Order of two Bloch levels at X in a tetragonal lattice with space group P4̄

A particle in the infinite continuum has H = −∇² + V, with

V = −0.4 C₁ − 0.6 C₂ + 0.6 C₃ − C₄
C₁ = cos x + cos y
C₂ = cos x cos z + cos y cos z
C₃ = cos x sin z − cos y sin z
C₄ = sin x sin y sin z

The coordinates are the phases bᵢ·r of the cell's reciprocal basis, so ∇² = ∂x² + ∂y² + 1.5∂z², with energies in units of ħ²b₁²/2m. Reciprocal vectors G = (h, j, l) have integer entries, and |G|² = h² + j² + 1.5l².

At Bloch vector k = (1/2, 0, 0), sector A is even under (x, y, z) → (−x, −y, z). Sector B is odd under (−x, −y, z). Bound their lowest levels, E_A and E_B, and Δ = E_B − E_A.

Bounds and percentage ranges are rounded outwards (lower limits down, upper ones up), and each term in a sum's upper bound is rounded up. Percentages and bounds on Δ come from the printed numbers.

Term by term V ≥ −(0.4×2 + 0.6×2 + 0.6×2 + 1×1) = −4.2, and subdividing the cell proves V ≥ v = −2.01.

Sector A has symmetrized waves of kinetic energy 0.25, 1.25, 1.25, …, of which 14 are needed.

function | kinetic energy t | mean square
f₁ = cos(x/2) | 0.25 | 1/2
f₂ = cos(x/2 + y) | 1.25 | 1/2
f₃ = cos(x/2 − y) | 1.25 | 1/2
f₄ = cos(x/2) cos z | 1.75 | 1/4
f₅ = cos(x/2) sin z | 1.75 | 1/4
f₆ = cos(3x/2) | 2.25 | 1/2
f₇ = cos(x/2 + y) cos z | 2.75 | 1/4
f₈ = cos(x/2 + y) sin z | 2.75 | 1/4
f₉ = cos(x/2 − y) cos z | 2.75 | 1/4
f₁₀ = cos(x/2 − y) sin z | 2.75 | 1/4
f₁₁ = cos(3x/2) cos z | 3.75 | 1/4
f₁₂ = cos(3x/2) sin z | 3.75 | 1/4
f₁₃ = cos(3x/2 + y) sin z | 4.75 | 1/4
f₁₄ = cos(3x/2 − y) sin z | 4.75 | 1/4

C₁f₁ = (1/2) f₁ + (1/2) f₂ + (1/2) f₃ + (1/2) f₆
C₂f₁ = (1/2) f₄ + (1/2) f₇ + (1/2) f₉ + (1/2) f₁₁
C₃f₁ = (1/2) f₅ − (1/2) f₈ − (1/2) f₁₀ + (1/2) f₁₂
C₄f₁ = −(1/4) f₈ + (1/4) f₁₀ − (1/4) f₁₃ + (1/4) f₁₄
Vf₁ = −0.2 f₁ − 0.2 f₂ − 0.2 f₃ − 0.3 f₄ + 0.3 f₅ − 0.2 f₆ − 0.3 f₇ − 0.05 f₈ − 0.3 f₉ − 0.55 f₁₀ − 0.3 f₁₁ + 0.3 f₁₂ + 0.25 f₁₃ − 0.25 f₁₄

So f₁ has energy θ = 0.25 − 0.2 = 0.05, and squared couplings (after normalization) w₂ = 0.2² = 0.04, w₃ = 0.2² = 0.04, w₄ = 0.3²/2 = 0.045, w₅ = 0.3²/2 = 0.045, w₆ = 0.2² = 0.04, w₇ = 0.3²/2 = 0.045, w₈ = 0.05²/2 = 0.00125, w₉ = 0.3²/2 = 0.045, w₁₀ = 0.55²/2 = 0.15125, w₁₁ = 0.3²/2 = 0.045, w₁₂ = 0.3²/2 = 0.045, w₁₃ = 0.25²/2 = 0.03125 and w₁₄ = 0.25²/2 = 0.03125. Orthogonal to f₁, H ≥ t + v ≥ 1.25 − 2.01 = −0.76. By the Schur complement, any E below −0.76 with Σ w/(t + v − E) ≤ θ − E is a lower bound. At E = −0.9 the sum is 0.08/0.14 + 0.09/0.64 + 0.04/1.14 + 0.2425/1.64 + 0.09/2.64 + 0.0625/3.64 ≤ 0.572 + 0.141 + 0.036 + 0.148 + 0.035 + 0.018 = 0.950, and θ − E = 0.95, so E_A ≥ −0.9. Temple's inequality gives nothing from f₁, since −0.76, the bound on the sector's second level, doesn't exceed θ. V averages 0 in f₁₀, so f₁ + u f₁₀ has energy (0.05 − 0.55 u + 1.375 u²)/(1 + 0.5 u²), and u = 0.2 gives E_A ≤ 0.00.

Sector B starts at t = 0.25, 1.25, 1.25, …, of which 14 are needed.

function | t | mean square
g₁ = sin(x/2) | 0.25 | 1/2
g₂ = sin(x/2 + y) | 1.25 | 1/2
g₃ = sin(x/2 − y) | 1.25 | 1/2
g₄ = sin(x/2) sin z | 1.75 | 1/4
g₅ = sin(x/2) cos z | 1.75 | 1/4
g₆ = sin(3x/2) | 2.25 | 1/2
g₇ = sin(x/2 + y) sin z | 2.75 | 1/4
g₈ = sin(x/2 + y) cos z | 2.75 | 1/4
g₉ = sin(x/2 − y) sin z | 2.75 | 1/4
g₁₀ = sin(x/2 − y) cos z | 2.75 | 1/4
g₁₁ = sin(3x/2) sin z | 3.75 | 1/4
g₁₂ = sin(3x/2) cos z | 3.75 | 1/4
g₁₃ = sin(3x/2 + y) sin z | 4.75 | 1/4
g₁₄ = sin(3x/2 − y) sin z | 4.75 | 1/4

C₁g₁ = −(1/2) g₁ + (1/2) g₂ + (1/2) g₃ + (1/2) g₆
C₂g₁ = −(1/2) g₅ + (1/2) g₈ + (1/2) g₁₀ + (1/2) g₁₂
C₃g₁ = −(1/2) g₄ − (1/2) g₇ − (1/2) g₉ + (1/2) g₁₁
C₄g₁ = (1/4) g₇ − (1/4) g₉ − (1/4) g₁₃ + (1/4) g₁₄
Vg₁ = 0.2 g₁ − 0.2 g₂ − 0.2 g₃ − 0.3 g₄ + 0.3 g₅ − 0.2 g₆ − 0.55 g₇ − 0.3 g₈ − 0.05 g₉ − 0.3 g₁₀ + 0.3 g₁₁ − 0.3 g₁₂ + 0.25 g₁₃ − 0.25 g₁₄

Here θ = 0.25 + 0.2 = 0.45, and w₂ = 0.2² = 0.04, w₃ = 0.2² = 0.04, w₄ = 0.3²/2 = 0.045, w₅ = 0.3²/2 = 0.045, w₆ = 0.2² = 0.04, w₇ = 0.55²/2 = 0.15125, w₈ = 0.3²/2 = 0.045, w₉ = 0.05²/2 = 0.00125, w₁₀ = 0.3²/2 = 0.045, w₁₁ = 0.3²/2 = 0.045, w₁₂ = 0.3²/2 = 0.045, w₁₃ = 0.25²/2 = 0.03125 and w₁₄ = 0.25²/2 = 0.03125. E must stay below 1.25 − 2.01 = −0.76. At E = −0.85 the sum is 0.08/0.09 + 0.09/0.59 + 0.04/1.09 + 0.2425/1.59 + 0.09/2.59 + 0.0625/3.59 ≤ 0.889 + 0.153 + 0.037 + 0.153 + 0.035 + 0.018 = 1.285, and θ − E = 1.3, so E_B ≥ −0.85. Temple fails, as −0.76 ≤ θ. V averages 0 in g₇, so g₁ + u g₇ has energy (0.45 − 0.55 u + 1.375 u²)/(1 + 0.5 u²), and u = 0.23 gives E_B ≤ 0.39.

So far −0.85 ≤ Δ ≤ 1.29, which leaves the order open. Now let P project on a sector's n functions of least kinetic energy, listed above or not. Ritz's upper bound ignores the rest. Schur's lower bound keeps the couplings to them, but lowers V to −2.01 among them. Aronszajn's lowers W = V + 2.01 ≥ 0 to WP(PWP)⁻¹PW, and also bounds the second level, which Temple's inequality needs.

sector | n | Ritz (upper) | Schur | Aronszajn | Temple | (upper − best lower)/splitting | time
A | 1 | 0.05 | −0.90 | −0.83 | no bound | 214% | 4 ms
A | 3 | −0.02 | −0.60 | −0.51 | no bound | 119% | 4 ms
A | 10 | −0.193 | −0.284 | −0.275 | −0.460 | 20% | 4 ms
A | 24 | −0.2403 | −0.2456 | −0.2454 | −0.2737 | 1.2% | 6 ms
A | 53 | −0.24392 | −0.24456 | −0.24454 | −0.24992 | 0.15% | 11 ms
A | 122 | −0.2444463 | −0.2444515 | −0.2444514 | −0.2445370 | 0.0012% | 36 ms
B | 1 | 0.45 | −0.85 | −0.80 | no bound | 304% | 4 ms
B | 3 | 0.38 | −0.48 | −0.38 | no bound | 185% | 4 ms
B | 10 | 0.208 | 0.128 | 0.133 | −0.139 | 18% | 5 ms
B | 24 | 0.1704 | 0.1649 | 0.1651 | 0.1219 | 1.3% | 6 ms
B | 53 | 0.16690 | 0.16623 | 0.16625 | 0.15760 | 0.16% | 12 ms
B | 122 | 0.1663618 | 0.1663568 | 0.1663569 | 0.1662318 | 0.0012% | 36 ms

Hence 0.4108032 ≤ Δ ≤ 0.4108132, and A is lower. Among all the levels at this k (uncertified), E_A is band 1 and E_B is band 2.

First-order perturbation theory gives Δ = 0.4. Second order gives 0.05 − 0.08/1 − 0.09/1.5 − 0.04/2 − 0.2425/2.5 − 0.09/3.5 − 0.0625/4.5 ≈ −0.2466032 for A, which is provably too low, by 0.52% to 0.53% of |Δ|. For B it gives 0.45 − 0.08/1 − 0.09/1.5 − 0.04/2 − 0.2425/2.5 − 0.09/3.5 − 0.0625/4.5 ≈ 0.1533968, which is provably too low, by about 3.2% of |Δ|.

Against E_B ≈ 0.1664, at n = 10 the Ritz value, 0.2073, is 0.0409 too high and the Schur bound, 0.1282, is 0.0382 too low. The omitted part of the state has mean kinetic energy 4.3 and mean potential −0.2 (uncertified), where the bound assumes −2.01. Giving every omitted function the least of their kinetic energies, 3.25, makes the Schur bound 0.0574, which multiplies its error by 2.9. Using the floor −4.2 instead makes the Schur bound −1.0229, which multiplies its error by 31.